Consistent marginals for the spin-½ compass sawtooth chain with a field along x

Each cell n ∈ ℤ has spins aₙ and bₙ of length ½ (ħ = 1), and

H = Σₙ [aˣₙbˣₙ + bˣₙaˣₙ₊₁ + aᶻₙaᶻₙ₊₁ − 0.5 (aˣₙ + bˣₙ)].

Bound the ground-state energy per cell, e, by requiring a cluster's density matrix to look translation invariant.

Gaps and percentages come from the printed, rounded numbers.

On the consecutive sites a₁, b₁, a₂, b₂, a₃, b₃ (written a₁…b₃), sharing each term equally among its copies gives

K = (1/3) (aˣ₁bˣ₁ + aˣ₂bˣ₂ + aˣ₃bˣ₃) + (1/2) (bˣ₁aˣ₂ + bˣ₂aˣ₃ + aᶻ₁aᶻ₂ + aᶻ₂aᶻ₃) − (1/6) (aˣ₁ + aˣ₂ + aˣ₃ + bˣ₁ + bˣ₂ + bˣ₃),

whose translates add up to H. The lowest of the 64 levels of K is −(3 + √3)/8 ≈ −0.59151. So e ≥ −0.59151 (bounds are verified and rounded outwards). Averaged over translations, the true state has the same reduced density matrix (marginal) on a₁…b₂ and a₂…b₃, and minimizing ⟨K⟩ under that condition raises the bound to −7/12. To see what matters, each row below requires one more operator to have the same mean on all its copies in the cluster. Each was picked for its gain and simplicity, from up to 13 tried at that step.

operator | copies' means in the previous optimal density matrix | e ≥ | part of the full gain so far
aˣₙ | 0.00, −0.29, −0.39 | −7/12 | 100%

The multipliers of these conditions add terms that cancel between translates. Rounded, they give the certificate

K′ = (1/3) aˣ₁bˣ₁ + (1/3) aˣ₂bˣ₂ + (1/3) aˣ₃bˣ₃ + 0.5 bˣ₁aˣ₂ + 0.5 bˣ₂aˣ₃ + 0.5 aᶻ₁aᶻ₂ + 0.5 aᶻ₂aᶻ₃ − (1/12) aˣ₁ − (1/12) aˣ₂ − (1/3) aˣ₃ − (1/6) bˣ₁ − (1/6) bˣ₂ − (1/6) bˣ₃.

The lowest of the 64 levels of K′ is −7/12. So e ≥ −7/12.

On a₁…a₄, equal shares give −0.57858, and equal marginals on a₁…a₃ and a₂…a₄ give −0.57665.

operator | copies' means in the previous optimal density matrix | e ≥ | part of the full gain so far
aᶻₙaᶻₙ₊₁ | −0.173, −0.148, −0.173 | −0.57669 | 98%
aˣₙbˣₙ | −0.168, −0.163, −0.163 | −0.57665 | 100%

Rounded, the multipliers of these conditions give

K″ = 0.31 aˣ₁bˣ₁ + 0.34 aˣ₂bˣ₂ + 0.35 aˣ₃bˣ₃ + 0.33 bˣ₁aˣ₂ + 0.34 bˣ₂aˣ₃ + 0.33 bˣ₃aˣ₄ + 0.24 aᶻ₁aᶻ₂ + 0.5 aᶻ₂aᶻ₃ + 0.26 aᶻ₃aᶻ₄ − 0.12 aˣ₁ − 0.13 aˣ₂ − 0.13 aˣ₃ − 0.12 aˣ₄ − 0.17 bˣ₁ − 0.16 bˣ₂ − 0.17 bˣ₃.

The lowest of the 128 levels of K″ is −0.57668. So e ≥ −0.57668. The last row's −0.57665 uses the multipliers before rounding, in a separate certificate.

Matrix-product states of bond dimension χ give e ≤ −0.5681 (χ = 2), −0.56829 (χ = 4) and −0.5683 (χ = 8 to 32). The best product state found has −0.56250, so the correlation energy is about 0.00580. The table's three lower bounds impose no condition, equal means for the terms of H, and equal marginals. The gap from the third to −0.5683 is given relative to the correlation energy.

best cluster tried of each length | states | no condition | terms of H | marginals | gap | time
a₁b₁a₂ | 8 | −0.604 | −0.604 | −0.604 | 616% | 0.3 s
a₁…b₂ | 16 | −0.604 | −0.604 | −0.604 | 616% | 0.02 s
a₁…a₃ | 32 | −7/12 | −7/12 | −7/12 | 259% | 0.03 s
a₁…b₃ | 64 | −0.59151 | −7/12 | −7/12 | 259% | 0.06 s
a₁…a₄ | 128 | −0.57858 | −0.57665 | −0.57665 | 144% | 0.3 s
a₁…b₄ | 256 | −0.586 | −0.57665 | −0.57665 | 144% | 4 s

Hence −0.57665 ≤ e ≤ −0.5683. The lower bound comes from the marginals on a₁…a₄, by a separate certificate that is not printed. On a₁…b₄, operators outside H add nothing to the digits of −0.57665.

uncertified mean | optimum on 6 spins | on 8 | trial state
aˣₙbˣₙ | −0.167 | −0.163 | −0.159
bˣₙaˣₙ₊₁ | −0.167 | −0.163 | −0.159
aᶻₙaᶻₙ₊₁ | −0.167 | −0.163 | −0.159
aˣₙ | −0.333 | −0.327 | −0.318
bˣₙ | 0.500 | 0.500 | 0.500

The optimum has entropy under 0.01 bits on a₁…b₃ but 0.65 on a₁…b₂, a drop that no translation-invariant state can have. On a₁…b₄ the drop is 0.67 bits.

With coefficient g on O = aˣₙ + bˣₙ, equal marginals within a₁…a₄ and freshly optimized trial states with χ ≤ 16 give:

g | e ≥ | e ≤ | product state | gap | ⟨O⟩ at the optimum | in the trial state
−0.25 | −0.5476 | −0.5429 | −0.5156 | 17% | 0.075 | 0.061
−0.5 | −0.57665 | −0.5683 | −0.56250 | 144% | 0.173 | 0.182
−0.75 | −0.64198 | −0.64088 | −0.64062 | 423% | 0.355 | 0.371
−1 | −0.750001 | −0.749999 | −0.750000 | too little correlation energy | 0.500 | 0.500
−1.5 | −1.0767 | −1.0683 | −1.0625 | 145% | 0.827 | 0.818